Anticommutation bounds for the XY model on a 9-site fragment of the honeycomb lattice

With Pauli matrices X, Y, Z on 9 sites, H is the sum of
4XᵢXⱼ + YᵢYⱼ on i–j = 1–2, 2–3, 2–5, 3–6, 4–5, 5–7, 6–8, 7–8, 7–9
Bound its lowest eigenvalue E₀.

Bounds, including those on the stars' eigenvalues, are rounded outwards (lower ones down, upper ones up). Percentages come from the printed bounds.

The 18 terms alone give E₀ ≥ −9×4 − 9×1 = −45. If strings P anticommute in pairs, (Σ cP)² = Σ c². Split H into such groups, and add up their minima:
  4X₁X₂ + Y₂Y₃ ≥ −√17
  Y₁Y₂ + 4X₂X₃ ≥ −√17
  4X₂X₅ + Y₄Y₅ ≥ −√17
  Y₂Y₅ + 4X₄X₅ ≥ −√17
  4X₃X₆ + Y₆Y₈ ≥ −√17
  Y₃Y₆ + 4X₆X₈ ≥ −√17
  4X₅X₇ + Y₇Y₈ ≥ −√17
  Y₅Y₇ + 4X₇X₉ ≥ −√17
  4X₇X₈ + Y₇Y₉ ≥ −√17
So E₀ ≥ −9×√17 ≥ −37.108.

Or split H into stars, each with half of each of one site's bonds. Their lowest eigenvalues are at least −2.5 for {1,4,9}, −6.106 for {2,5,7} and −4.124 for {3,6,8}, so E₀ ≥ −38.19.

From above, take a stabilizer state with X₁X₂ = X₂X₃ = X₂X₅ = X₃X₆ = X₄X₅ = X₅X₇ = X₆X₈ = X₇X₉ = −1. Then X₇X₈ = X₂X₃·X₂X₅·X₃X₆·X₅X₇·X₆X₈ = −1. The other 9 terms average 0, as each anticommutes with one of these (Y₁Y₂ with X₂X₃, Y₂Y₃ with X₁X₂, Y₂Y₅ with X₁X₂, Y₃Y₆ with X₂X₃, Y₄Y₅ with X₂X₅, Y₅Y₇ with X₂X₅, Y₆Y₈ with X₃X₆, Y₇Y₈ with X₅X₇, …). So E₀ ≤ −9×4 = −36.

Diagonalization certifies −36.46095 ≤ E₀ ≤ −36.46094. Relative to that upper bound, the groups are 1.8% off, the stars 4.7% and the stabilizer state 1.3%. A moment bound minimizes ⟨H⟩ requiring only ⟨O†O⟩ ≥ 0, for O in the span of 1 and:
  the 27 single Paulis (63 moments after symmetry): no gain over −45
  the 18 terms, knowing only which anticommute (Lovász): E₀ ≥ −37.108, 1.8% off
  the terms, with their true products (79 moments): E₀ ≥ −37.108, 1.8% off
  + all strings on a site or bond (324 moments, 0.1 s): E₀ ≥ −36.562, 0.28% off
  + products of touching terms (616 moments, 0.5 s): E₀ ≥ −36.4633, 0.0065% off
  + products of any two terms (1152 moments, 2 s): E₀ ≥ −36.4610, <0.001% off

Uncertified means of each type of term:
term | Lovász | last relaxation | a ground state
XX | −0.970 | −0.987 | −0.987
YY | −0.243 | −0.103 | −0.103